The saturation field of a spin-(1, ½, ½) Heisenberg strip with three sites, one triangle and one pentagon per cell

Each cell n ∈ ℤ has spins aₙ, bₙ and cₙ of lengths 1, ½ and ½ (ħ = 1), and

H = H₀ − h Sᶻ_total, with H₀ = Σₙ [aₙ·bₙ + bₙ·aₙ₊₁ + aₙ·cₙ + cₙ·aₙ₊₂ + bₙ·bₙ₊₁].

Bracket h_sat, the least h at which the polarized state is a ground state.

Upper bounds are rounded up.

The polarized state has ⟨H₀⟩ = 4 × 1/2 + 1/4 = 2.25 per cell. A magnon (one spin lowered by a step) of momentum k costs an eigenvalue of h + T, where the Hermitian matrix T has

T_aa = −2, T_bb = −3 + cos k, T_cc = −2, T_ab = 0.5√2 (1 + e^(−ik)), T_ac = 0.5√2 (1 + e^(−2ik)), T_bc = 0.

With u = cos k, det(h + T) = h³ + uh² − 7h² − 2u²h − 5uh + 15h − 2u³ + 6u² + 6u − 10. This is h(h − 2)(h − 4) at k = 0 and (h − 4)(h² − 4h + 2) at k = π. Over all k, the largest root in h occurs at k = 0. Below it a magnon lowers the energy, so h_sat ≥ h₁ = 4, where det(h + T) = −2(u − 1)(u + 1)².

For each spin let ν = s − Sᶻ and β = S⁺/√(2s). Then, summing the quadratic form over sites, H = const + β†(h + T)β + V, with

V = Σₙ [ν(aₙ)ν(bₙ) + ν(bₙ)ν(aₙ₊₁) + ν(aₙ)ν(cₙ) + ν(cₙ)ν(aₙ₊₂) + ν(bₙ)ν(bₙ₊₁) + (h − 2) ν(aₙ)(ν(aₙ) − 1)/2].

Every part is nonnegative at h₁, so h_sat = h₁ exactly.

For comparison, H is the sum of the translates of

K = a₂·b₂ + (1/2) (b₁·a₂ + b₂·a₃) + a₂·c₂ + c₁·a₃ + b₁·b₂ − h[(1/2) (aᶻ₂ + aᶻ₃ + bᶻ₁ + bᶻ₂ + cᶻ₁ + cᶻ₂)],

whose polarized state lies below all its states with 1, 2, 3 and 4 magnons beyond h ≈ 5.2111, 4.131, 3.609 and 2.707 respectively (no larger number needs more than the highest of these), so h_sat ≤ 5.212. Adding to K the best terms that cancel between translates gives 4.00001.

With coupling g on bₙ·bₙ₊₁, the cluster c₁…a₄ confirms each h₁ as h_sat to 0.00001:

g | h₁ | reached at
−1 | 4 | k = 0
0.25 | 4 | k = 0
0.5 | 4 | k = 0
1.5 | 5 | k = π
2 | 6 | k = π
3 | 8 | k = π